At which order in the interaction does each density-matrix bound fail? Chlorine nitrate (NClO₃) with N–O3 at 2 Å, (8e, 8o)

The model geometry is planar Cs, with these bond lengths in Å: Cl–O1 1.69; N–O1 1.44; N–O2 1.17; N–O3 1.17. Angles: O2–N–O1 110°, O3–N–O1 116°, Cl–O1–N 116°. Dihedral: O2–N–O1–Cl 180°. From there N–O3 is set to 2 Å, the pieces moving rigidly. H is the Coulomb Hamiltonian of 8 electrons in the 8 active orbitals of a ¹A′ CASSCF/6-31G solution, with 20 inner orbitals (16 a′, 4 a″) kept full. The orbitals listed are the canonical Hartree–Fock orbitals of this H. This finite model is defined by its integrals in double precision, and its lower bounds say nothing about the continuum.

Orbitals (Cs labels; main atomic weights):
1 (a′): σ(N–O2); N 2s 44%, O2 2p 42%
2 (a′): σ(N–O1, N–O2); N 2p 40%, O1 2p 30%
3 (a″): π(N–O2); O2 2p 59%, N 2p 40%
4 (a′): σ(N–O1, N–O3); N 2p 53%, O1 2p 21%
5 (a″): π*(N–O2); N 2p 55%, O2 2p 40%
6 (a′): σ*(N–O1); O1 2p 33%, N 2p 33%
7 (a′): σ*(N–O3); O3 2p 47%, N 2p 13%, non-valence 34%
8 (a′): σ*(N–O2); N 2p 36%, O2 2p 32%

The determinant Φ with occupations |22220000⟩ lies at −737.9854 hartree. E is H's lowest singlet eigenvalue, in millihartree (mEh) from there, and −E will be called the correlation energy. Now let F be Φ's Fock operator and H(λ) = F + λ(H − F), with integrals again in double precision. E(λ) is its lowest singlet eigenvalue minus ⟨Φ|H(λ)|Φ⟩. How do the lower bounds on E(λ)/λ² depend on λ?

Energy bounds are rounded outwards (lower ones down, upper ones up). The gaps and percentages that follow come from the printed numbers.

⟨H⟩ is linear in the one- and two-electron density matrices (the moments), so its minimum under conditions that every state obeys is a lower bound, here certified in interval arithmetic. The minimizing moments are called the optimum. With annihilators a, occupations n = a†a and their total N, ⟨B†B⟩ ≥ 0 for any linear combination B of monomials aa (D), a†a† (Q) or a†a (G). For aaa (T1) or a†aa (T2), the three-electron terms cancel in ⟨B†B + BB†⟩ ≥ 0. The moments are spin-invariant, and obey the sum rules ⟨X(N − 8)⟩ = ⟨XS_z⟩ = 0 for X = 1 or a†a.

The orbital energies are −1236, −872, −682, −628, 112, 308, 456, 771 mEh. As λ → 0, E/λ² tends to the MP2 energy. In it, moving electrons i,j → a,b gives −c(x² + y² − xy)/Δ, with the repulsion integrals x = (i,a|j,b) and y = (i,b|j,a), the rise Δ in orbital energies, and c = 1, 2 or 4 orderings of the indices. The largest terms are:
3,3 → 5,5: (3,5|3,5) = 213, so −213²/1588 = −28.6
2,3 → 5,8: (2,5|3,8) = 8 and (2,8|3,5) = 118, so −4×(8² + 118² − 8×118)/2437 = −21.4
1,3 → 5,8: (1,5|3,8) = 23 and (1,8|3,5) = 118, so −4×(23² + 118² − 23×118)/2801 = −16.8
4,4 → 7,7: (4,7|4,7) = 130, so −130²/2168 = −7.8
2,4 → 6,7: (2,6|4,7) = 70 and (2,7|4,6) = 22, so −4×(70² + 22² − 70×22)/2264 = −6.8
2,2 → 6,6: (2,6|2,6) = 118, so −118²/2360 = −5.9
3,4 → 5,7: (3,5|4,7) = 52 and (3,7|4,5) = 9, so −4×(52² + 9² − 52×9)/1878 = −4.9
From unrounded integrals, all terms add up to −148.68 (uncertified).

Bounds on E/λ², from above by the numerically exact full-CI state Ψ, with each gap as a share of that correlation energy. Pauli caps each spin orbital at one electron, and – was not solved.
λ | weight of Φ | upper | D+Pauli | DQ | DG | DQG | DQG+T1 | DQG+T1+T2
1/32 | 0.99994 | −148.98 | −68178 (45663%) | −802 (438%) | −168.21 (13%) | −161.81 (8.6%) | −152.02 (2.0%) | –
1/16 | 0.99974 | −149.31 | −34771 (23188%) | −804 (438%) | −168.76 (13%) | −162.30 (8.7%) | −152.37 (2.0%) | –
1/8 | 0.9989 | −150.0238 | −18072 (11946%) | −808 (439%) | −169.95 (13%) | −163.38 (8.9%) | −153.13 (2.1%) | −150.0280 (0.0028%)
1/4 | 0.9956 | −151.6640 | −9740 (6322%) | −819 (440%) | −172.7 (14%) | −165.93 (9.4%) | −154.98 (2.2%) | −151.6879 (0.016%)
1/2 | 0.9812 | −155.9782 | −5664 (3531%) | −853 (447%) | −179.9 (15%) | −172.71 (11%) | −160.15 (2.7%) | −156.1179 (0.090%)
1 | 0.904 | −170.652 | −3553 (1982%) | −992 (481%) | −204.5 (20%) | −195.2 (14%) | −178.54 (4.6%) | −171.531 (0.52%)
2 | 0.147 | −281.79 | −2249 (698%) | −1657 (488%) | −320.0 (14%) | −308.6 (9.5%) | −290.68 (3.2%) | −284.33 (0.90%)
−1/2 | 0.9842 | −145.8510 | −9310 (6283%) | −808 (454%) | −163.06 (12%) | −157.66 (8.1%) | −149.72 (2.7%) | −145.9431 (0.063%)
−1 | 0.935 | −146.720 | −5519 (3662%) | −955 (551%) | −165.42 (13%) | −160.45 (9.4%) | −153.86 (4.9%) | −147.359 (0.44%)
seconds at λ = 1 | – | – | 0.2 | 0.2 | 0.3 | 0.3 | 0.8 | 6.6

If a gap in E goes as λᵖ, then doubling λ multiplies the gap in E/λ² by 2ᵖ⁻².
conditions | λ | p
D+Pauli | 1/32 to 1/16 | 2 + log₂(34621.69/68029.02) = 1.0
DQ | 1/32 to 1/16 | 2 + log₂(654.69/653.02) = 2.0
DG | 1/32 to 1/16 | 2 + log₂(19.45/19.23) = 2.0
DQG | 1/32 to 1/16 | 2 + log₂(12.99/12.83) = 2.0
DQG+T1 | 1/32 to 1/16 | 2 + log₂(3.06/3.04) = 2.0
DQG+T1+T2 | 1/8 to 1/4 | 2 + log₂(0.0239/0.0042) = 4.5
To judge by these couplings: D+Pauli fails already at first order; DQ, DG, DQG and DQG+T1 get the second-order (MP2) term wrong; DQG+T1+T2 has an error that falls much faster than λ².

An eigenvalue is the least value of a condition's mean square over B with coefficients of norm 1. These are uncertified, like the moments below (– if above −10⁻⁵).
λ | 1/8 | 1/4 | 1/2 | 1 | 2 | −1/2 | −1
G at the DQ optimum | −0.049 | −0.18 | −0.62 | −1.9 | −3.0 | −0.48 | −1.7
T1 at the DQG optimum | −0.00011 | −0.00046 | −0.0020 | −0.012 | −0.075 | −0.0014 | −0.0041
T2 at the DQG optimum | −0.00018 | −0.00077 | −0.0036 | −0.018 | −0.11 | −0.0023 | −0.0070

At λ = 1/4, the DQ optimum violates G, for example on orbitals 5 [π*(N–O2)] and 8 [σ*(N–O2)]. For B = a†₅↑a₈↑, B†B = (1−n₅↑)n₈↑ = n₈↑ − n₅↑n₈↑ has the mean 0.001 in Ψ, but −0.005 in that optimum.

At λ = 1/4, the DQG optimum violates T1, for example on orbitals 2 [σ(N–O1, N–O2)], 6 [σ*(N–O1)] and 8 [σ*(N–O2)]. For B = a₈↑a₆↑a₂↑ (braces are anticommutators), {B†, B} = n₂↑n₆↑n₈↑ + (1−n₂↑)(1−n₆↑)(1−n₈↑) = 1 − n₂↑ − n₆↑ − n₈↑ + n₂↑n₆↑ + n₂↑n₈↑ + n₆↑n₈↑ has the mean 0.00004 in Ψ, but −0.00008 in that optimum.

At λ = 1/4, the DQG optimum violates T2, for example on orbitals 2 [σ(N–O1, N–O2)], 3 [π(N–O2)], 5 [π*(N–O2)], 6 [σ*(N–O1)] and 8 [σ*(N–O2)]. Take B₁ = a†₅↓a₈↑a₆↑ and B₂ = a†₃↓a₆↑a₂↑.
rounded mean of | Ψ | DQG
{B₁†, B₁} = (1−n₅↓)n₆↑n₈↑ + n₅↓(1−n₆↑)(1−n₈↑) = n₅↓ − n₅↓n₆↑ − n₅↓n₈↑ + n₆↑n₈↑ | 0.00171 | 0.00168
{B₂†, B₂} = n₂↑(1−n₃↓)n₆↑ + (1−n₂↑)n₃↓(1−n₆↑) | 0.00036 | 0.00019
{B₁†, B₂} = −[n₆↑ + (1−n₆↑)]a†₃↓a†₈↑a₅↓a₂↑ = −a†₃↓a†₈↑a₅↓a₂↑ | 0.00064 | 0.00069
In the last column the cross term's size exceeds the Cauchy–Schwarz limit √(0.00168×0.00019) = 0.00056. For B = B₁ − 2B₂, ⟨B†B + BB†⟩ = 0.00168 + 4×0.00019 − 4×0.00069 = −0.00032, against 0.00059 in Ψ.

At λ = 2, the DQ optimum violates G, for example on orbitals 3 [π(N–O2)] and 5 [π*(N–O2)]. Take B₁ = a†₅↑a₃↓ and B₂ = a†₃↑a₅↓.
rounded mean of | Ψ | DQ
B₁†B₁ = n₃↓(1−n₅↑) = n₃↓ − n₃↓n₅↑ | 0.450 | −0.276
B₂†B₂ = (1−n₃↑)n₅↓ = n₅↓ − n₃↑n₅↓ | 0.426 | −0.276
B₁†B₂ = a†₃↓a₅↑a†₃↑a₅↓ = −a†₃↑a†₃↓a₅↓a₅↑ | 0.336 | 1.026
The last column's −0.276 for B₁ is already impossible, and the cross term makes it worse. For B = B₁ − B₂, ⟨B†B⟩ = −0.276 − 0.276 − 2×1.026 = −2.604, against 0.204 in Ψ.

At λ = −1, the DG optimum violates Q, for example on orbitals 3 [π(N–O2)] and 5 [π*(N–O2)]. Take B₁ = a†₅↑a†₅↓ and B₂ = a†₃↑a†₃↓.
rounded mean of | Ψ | DG
B₁†B₁ = (1−n₅↑)(1−n₅↓) = 1 − n₅↑ − n₅↓ + n₅↑n₅↓ | 0.9565 | 0.9556
B₂†B₂ = (1−n₃↑)(1−n₃↓) = 1 − n₃↑ − n₃↓ + n₃↑n₃↓ | 0.0139 | 0.0140
B₁†B₂ = a₅↓a₅↑a†₃↑a†₃↓ = a†₃↑a†₃↓a₅↓a₅↑ | 0.1131 | 0.1243
In the last column the cross term's size exceeds the Cauchy–Schwarz limit √(0.9556×0.0140) = 0.1157. For B = B₁ − 7B₂, ⟨B†B⟩ = 0.9556 + 49×0.0140 − 14×0.1243 = −0.0986, against 0.0542 in Ψ.

The DQ gap is 24 times the DG gap with repulsion (λ = 1), and 43 times it with attraction (λ = −1).